Delsarte–Yudin bounds for 72 pure states on ℂP³ with the Coulomb repulsion 1/r

N = 72 pure states of a system with 4 levels act as classical particles. Unit vectors x and y have the distance r = √(1 − |⟨x,y⟩|²). The energy E sums 1/r over all 2556 pairs, and E₀ is its minimum.

Bounds are rounded outwards (lower ones down, upper ones up). Gaps come from the printed bounds, and shares of the gap are rounded so that they add up.

With t = |⟨x,y⟩|², a pair has f(t) = 1/(1 − t)^(1/2). The zonal polynomials of ℂP³ are P₁ = (4t − 1)/3, P₂ = (15t² − 10t + 1)/6, P₃ = (56t³ − 63t² + 18t − 1)/10, P₄ = (210t⁴ − 336t³ + 168t² − 28t + 1)/15, … By the addition theorem, each structure factor S_k = 1 + (1/36) Σ_pairs P_k(t) is a sum of squares. For h = Σ c_k P_k,
E = 2592 c₀ − 36 h(1) + Σ_pairs (f − h) + 36 Σ_(k≥1) c_k S_k,
so E₀ ≥ 2592 c₀ − 36 h(1) if h ≤ f and c₁, c₂, … ≥ 0.

Where should h touch f? The uniform moments are ⟨t^j⟩ = 1/4, 1/10, 1/20, 1/35, … If S₁ to S_m vanished, a particle's 71 partners would have Σ t^j = 72⟨t^j⟩ − 1 = 17, 31/5, 13/5, 37/35, … up to j = m. Rule m, the Gauss or Radau quadrature for these sums, puts w partners at each root t of a polynomial. As f's derivatives are nonnegative, its Hermite interpolant there is an h ≤ f. Each has c_k ≥ 0, and proves E₀ ≥ 36 Σ w f. The last column is the rule's own 1 + Σ w P_(m+1)(t), which no real configuration can make negative. All entries are calculated from the unrounded t and w.
m | polynomial | t (w) | f(t) | lower bound | S_(m+1)
1 | 71t − 17 | 0.239 (71) | 1.147 | 2930.8 | −5.3
2 | t(85t − 31) | 0 (24.39), 0.365 (46.61) | 1.000, 1.255 | 2983.2 | −1.9
3 | 105t² − 55t + 4 | 0.087 (40.07), 0.437 (30.93) | 1.047, 1.332 | 2993.31 | 0.96
At m = 4, the rule has a root outside (0, 1). Rule 3 has S₅ = 2.3, S₆ = −0.040, S₇ = 1.0, S₈ = 1.4, S₉ = 0.86.

For an explicit h of degree 3, round the nodes to 0.1, 0.1, 0.45, 0.45 (doubled where h is tangent). Calculated unrounded and shown to 5 decimals, f's divided differences are
order 0: 1.05409, 1.05409, 1.3484, 1.3484
order 1: 0.58561, 0.84088, 1.22582
order 2: 0.72934, 1.09983
order 3: 1.05853
h = 1.05409 + 0.58561(t − 0.1) + 0.72934(t − 0.1)² + 1.05853(t − 0.1)²(t − 0.45)
= 0.99806 + 0.54559t + 0.0413t² + 1.05853t³
= 1.19152 + 0.77009 P₁ + 0.49286 P₂ + 0.18902 P₃.
Here f − h = (t − 0.1)²(t − 0.45)² f⁽⁴⁾(ξ)/24 ≥ 0, h(1) = 2.6435 and E₀ ≥ 2993.2.

Rule 3 violates S₆ ≥ 0. Linear programs go further, with h ≤ f proved in interval arithmetic.
degree | k > 3 held at S_k ≈ 0 | nearest shells t (w) with w ≥ 0.01, uncertified | lower bound | next S_k ≤ −0.002 (k ≤ 16) | seconds
6 | 6 | 0 (0.49), 0.089 (39.69), 0.437 (30.82) | 2993.33 | – | 0.05

The best of 1000 numerical descents has, numerically, 72 inequivalent sites, with t from 0.0003 to 0.559. Its verified energy gives 2993.33 ≤ E₀ ≤ 2994.63. Random positions average 3067.20, so the correlation energy (the amount that the upper bound saves) is 72.57. Relative to the correlation energy, the gap is 88% at degree 1, 16% at 2, 1.8% at 3 and 1.8% at 6.

Of the remaining gap of 1.30, Σ (f − h) supplies 62.6% (all shares are uncertified, and from unrounded values). Here the trial's pairs are assigned to the relaxed optimum's nearest shell in t:
r | partners, relaxed | partners, trial | share of gap
0.750 | 30.8 | 29.97 | 47.2%
0.954 | 39.7 | 32.17 | 14.2%
1.000 | 0.49 | 8.86 | 1.2%
The S_k supply 37.4%. Forbidding P_k at degree 6 adds the last column to the relative gap. A 0 means zero within the solvers' tolerance.
k | c_k | relaxed S_k | trial S_k | share of gap | loss
1 | 0.764 | 0 | 1.9×10⁻⁵ | 0.1% | 492%
2 | 0.478 | 0 | 0.00068 | 0.9% | 80%
3 | 0.169 | 0 | 0.014 | 6.4% | 13%
4 | 0 | 0.97 | 1.3 | 0% | 0
5 | 0 | 2.3 | 1.5 | 0% | 0
6 | 0.0161 | 0 | 0.67 | 30.0% | 0.032%

No slack term can exceed the gap, so a ground state has every r ≥ 0.27 (by interval bounds on the last f − h; the trial's least is 0.664) and S₁ ≤ 1.30/(36c₁) ≤ 0.048.